Lowest level of a quantum-well structure with 200 meV barriers

In this cross-section the outer rectangles reach to infinity. The inner columns are 5, 8 and 4 nm wide, and the inner rows, from the top, 6 and 3 nm high.

  1    2    3    4    5
  6   [7]   8    9   10
[11] [12] [13] [14]  15
 16   17   18  [19]  20

Brackets mark the well material, with V = 0 and effective mass m = 0.1. Elsewhere V = 200 meV and m = 0.1. Bound the lowest level E of −∇·c∇ + V in the plane, where c = (38.1/m) meV·nm², and its binding energy below the continuum of the quantum wells. Where is the coarse lower bound's slack?

Bounds, including those on the binding energy, are rounded outwards (lower ones down, upper ones up). Gaps and binding energies come from the printed bounds.

In meV and nm, c = 381.0 throughout. Motion along any one column or row costs at least that line's one-dimensional lowest level ε.

line | well widths | ε ≥
column 1, 6, 11, 16 | 3 nm | 101.9
column 2, 7, 12, 17 | 9 nm | 26.8
column 3, 8, 13, 18 | 3 nm | 101.9
column 4, 9, 14, 19 | unbounded | 0
column 5, 10, 15, 20 | no well | 200
row 1, 2, 3, 4, 5 | no well | 200
row 6, 7, 8, 9, 10 | 5 nm | 59.9
row 11, 12, 13, 14, 15 | unbounded | 0
row 16, 17, 18, 19, 20 | 4 nm | 77.2

The outermost lines put the continuum's edge between 77.212 and 77.213. With ε as the potential along the other axis, and c throughout, the adiabatic bound is E ≥ 61.8 by columns and 50.8 by rows. Hard walls around a 5×9 nm rectangle give E ≤ 381.0×106π²/2025 ≤ 196.9, too high to show binding.

Hersch's method gives each shared border its own number p, and adds p∫ψ² over that border to the energy on one side and −p∫ψ² on the other, which changes nothing in total. Each rectangle then separates into intervals with these Robin coefficients at their ends (c∂ψ/∂n + pψ = 0), and E is at least the lowest rectangle's level. The table gives each interval's two coefficients and its ground state, with rounded constants and coordinates measured within the rectangle, and adds up the exact levels, each rounded down.

rectangle | x ends: ground state | y ends: ground state | level ≥
1 | (open, −176): exp(0.462x) | (−136, open): exp(−0.357y) | 200 − 81.4 − 48.6 = 70.0
2 | (176, 180): cos(0.364x − 0.90) | (−262, open): exp(−0.688y) | 200 + 50.3 − 180.2 = 70.1
3 | (−180, 144): cosh(0.472(8−x) + 1.1) | (−130, open): exp(−0.341y) | 200 − 85.1 − 44.4 = 70.5
4 | (−144, 18): cosh(0.403(4−x) + 0.12) | (−160, open): exp(−0.420y) | 200 − 61.8 − 67.2 = 71.0
5 | (−18, open): exp(−0.0472x) | (−222, open): exp(−0.583y) | 200 − 0.9 − 129.4 = 69.7
6 | (open, −194): exp(0.509x) | (−110, 136): sinh(0.287(6−y) + 1.1) | 200 − 98.8 − 31.4 = 69.8
7 | (194, 180): cos(0.370x − 0.94) | (2, 262): sin(0.215(6−y) + 0.30) | 52.1 + 17.6 = 69.7
8 | (−180, −68): cosh(0.474(8−x) − 0.40) | (−130, 130): exp(−0.341y) | 200 − 85.5 − 44.4 = 70.1
9 | (68, 176): cos(0.349x − 0.47) | (−258, 160): cosh(0.677(6−y) + 0.73) | 200 + 46.4 − 174.8 = 71.6
10 | (−176, open): exp(−0.462x) | (−136, 222): sinh(0.354(6−y) + 0.71) | 200 − 81.4 − 47.9 = 70.7
11 | (open, −76): exp(0.199x) | (214, 110): cos(0.473y − 0.87) | −15.2 + 85.2 = 70.0
12 | (76, 54): cos(0.243x − 0.69) | (246, −2): sin(0.352y + 0.50) | 22.5 + 47.2 = 69.7
13 | (−54, 34): cosh(0.148(8−x) + 0.69) | (150, 130): cos(0.453y − 0.72) | −8.4 + 78.3 = 69.9
14 | (−34, 250): sin(0.215(4−x) + 0.32) | (6, 258): sin(0.371(3−y) + 0.50) | 17.6 + 52.3 = 69.9
15 | (−250, open): exp(−0.656x) | (4, 136): cos(0.301y − 0.035) | 200 − 164.1 + 34.6 = 70.5
16 | (open, −60): exp(0.157x) | (open, −214): exp(0.562y) | 200 − 9.5 − 120.2 = 70.3
17 | (60, 124): cos(0.277x − 0.52) | (open, −246): exp(0.646y) | 200 + 29.1 − 158.9 = 70.2
18 | (−124, −162): cosh(0.431x − 0.98) | (open, −150): exp(0.394y) | 200 − 70.9 − 59.1 = 70.0
19 | (162, 222): cos(0.429x − 0.78) | (open, −6): exp(0.0157y) | 70.1 − 0.1 = 70.0
20 | (−222, open): exp(−0.583x) | (open, −4): exp(0.0105y) | 200 − 129.4 − 0.1 = 70.5

Hence E ≥ 69.7, set by rectangles 5, 7 and 12. Subdividing tightens this. Each row below uses the optimal p on its grid for the lower bound, and Rayleigh–Ritz with piecewise biquadratic functions for the upper one. Those end in exponential tails.

parts per inner side | per open side | numbers p | lower | upper | gap/binding | time
1 | 1 | 31 | 69.91 | 83.12 | 280% | 10 ms
2 | 2 | 142 | 71.80 | 73.78 | 42% | 30 ms
4 | 4 | 604 | 72.28 | 72.54 | 5.5% | 80 ms
8 | 8 | 2488 | 72.440 | 72.501 | 1.3% | 0.5 s
16 | 17 | 10676 | 72.482 | 72.498 | 0.34% | 2.6 s

It binds by 4.714 to 4.731 meV (the table divides by the first), where the adiabatic bound allows 15.5 and the certificate 7.6.

With undivided rectangles, the best p makes all 20 levels equal, and their Lagrange multipliers act as probabilities. On the best trial state the 20 inequalities have a total slack of 72.498 − 69.91 ≈ 2.6. The shares, uncertified, are:

rectangle | multiplier | trial probability | slack
7 | 34.9% | 42.9% | 6.6%
12 | 19.3% | 25.6% | 9.0%
13 | 10.5% | 7.9% | 20.1%
11 | 6.5% | 7.1% | 7.1%
8 | 3.7% | 4.5% | 18.4%
6 | 3.1% | 4.3% | 13.9%
17 | 1.7% | 2.5% | 2.8%
18 | 2.9% | 1.3% | 17.3%
19 | 13.3% | 1.2% | 1.8%
16 | 1.0% | 1.0% | 0.5%
2 | 0.6% | 0.8% | 0.3%
14 | 0.9% | 0.5% | 0.6%
20 | 1.3% | 0.1% | 0.1%
3, 9 (each) | 0.1% | 0.1% | 0.5%
the other five together | 0.1% | 0.1% | 0.5%